Bounds on the spread of a 3a₁ hole in methyllithium

Methyllithium, H₃CLi, has C–Li in that order along the threefold axis z, and one H in the yz plane. It has C–H = 1.11 Å, C–Li = 1.97 Å and ∠HCLi = 113°. Ĥ is the Coulomb Hamiltonian of 8 electrons (4 more are frozen) in 8 orbitals: 3a₁² 1e⁴ 4a₁² of Hartree–Fock (RHF) in cc-pVDZ, and the span of their 4 most occupied MP2 natural virtuals. Its rounded integrals define a finite-basis problem, not the continuum one. Energies are in eV, with totals counted from E(RHF) = −47.021 Eh. The Fock levels are 3a₁ −22.26 (53% on C), 1e −12.16 (52% on C), 4a₁ −7.74 (78% on C), 5a₁ 15.77, 2e 17.81 (52% on H) and 6a₁ 19.04. Percentages are uncertified weights of orbitals on sets of like atoms and, below, of vectors in excitations i → a of the RHF determinant (only the largest are listed).

ψ is the lowest of 924 ¹A′ states (in Cs). An electron is suddenly removed from 3a₁. Bound the probability F(t) that the ion is left less than t above ψ, from k Lanczos steps on the normalized hole state. Their diagonal and off-diagonal elements a_k and b_k are fixed by its first 2k energy moments (ψ comes from an untimed, verified diagonalization). Bounds are rounded outwards. Widths are taken from the printed bounds; other table entries, intermediate steps and diagnostics use unrounded values.

The 3a₁ spin orbital has occupation 0.9916, and its hole spreads over 1204 ²A′ states with mean a₁ = 22.580, against Koopmans' 22.26. The variance, b₁² = 6.311², is 31% 3a₁ 4a₁ → 5a₁, 28% 3a₁ 1e → 2e and 13% 3a₁² → 6a₁. By Cantelli, F(15) ≤ 6.311²/(6.311² + 7.580²) ≈ 0.410 and F(39) ≥ 16.420²/(6.311² + 16.420²) ≈ 0.871.

With a₂ = 44.847 and b₂ = 12.762, the orthonormal polynomials at t = 27 are p₁ = 4.420/6.311 = 0.7004 and p₂ = (−17.847×0.7004 − 6.311)/12.762 = −1.4740. So a line at 27 can hold at most 1/(1 + 0.7004² + 1.4740²) ≈ 0.273. It does so when the Lanczos matrix is extended to 3×3 with the diagonal element 27 − 12.762×0.7004/(−1.4740) ≈ 33.1, which gives the rounded weights 0.6984 at 19.6, 0.2730 at 27 and 0.0287 at 53.9. By the Chebyshev–Markov–Stieltjes inequalities, its weight below t, without and with that line, encloses the true one: F(27) is in [0.698, 0.972]. No gap is needed.

The chain goes on with (a, b) = (52.3, 22.4), (63.3, 23.9), …, and 32 steps take 63 ms. The table bounds F(t), and its last row the most that any cell of a fine partition of the energy axis can hold:
t | k = 1 | k = 2 | k = 4 | k = 8 | k = 16 | k = 32
15 | [0, 0.410] | [0, 0.129] | [0, 0.029] | [0, 0.012] | [0, 0.001] | [0, 0.001]
19 | [0, 0.757] | [0, 0.572] | [0, 0.399] | [0, 0.263] | [0, 0.016] | [0, 0.001]
21 | [0, 0.942] | [0, 0.941] | [0.056, 0.904] | [0.207, 0.864] | [0.644, 0.779] | [0.701, 0.702]
23 | [0.004, 1] | [0.236, 0.964] | [0.517, 0.928] | [0.661, 0.887] | [0.730, 0.850] | [0.805, 0.808]
25 | [0.128, 1] | [0.539, 0.968] | [0.698, 0.942] | [0.756, 0.912] | [0.800, 0.875] | [0.819, 0.820]
27 | [0.329, 1] | [0.698, 0.972] | [0.772, 0.954] | [0.795, 0.942] | [0.829, 0.913] | [0.884, 0.885]
31 | [0.640, 1] | [0.825, 0.979] | [0.843, 0.971] | [0.869, 0.963] | [0.905, 0.954] | [0.946, 0.950]
39 | [0.871, 1] | [0.900, 0.995] | [0.920, 0.987] | [0.942, 0.974] | [0.951, 0.967] | [0.957, 0.965]
any one line | ≤ 1 | ≤ 0.96 | ≤ 0.89 | ≤ 0.84 | ≤ 0.75 | ≤ 0.71

Diagonalization (uncertified) finds the main lines 0.70 at 19.99 (68% 3a₁ hole), 0.10 at 21.90 (68% 4a₁² → 5a₁), 0.065 at 25.84 (51% 4a₁² → 6a₁) and 0.063 at 29.88 (52% 1e² → 2e). By k = 32, at least 29% of the 3a₁ hole is provably outside its strongest line.

For each hole, the same bounds on F at a window's two ends bound the weight in it:
hole | occupation | a₁ | b₁ | k | heaviest Ritz line | window | weight in it
3a₁ | 0.992 | 22.58 | 6.31 | 32 | 0.701 at 19.99 | 18 to 22 | [0.799, 0.806]
1e | 0.988 | 12.63 | 5.49 | 32 | 0.952 at 11.45 | 9 to 13 | [0.952, 0.953]
4a₁ | 0.985 | 8.23 | 5.85 | 32 | 0.948 at 6.94 | 5 to 9 | [0.948, 0.949]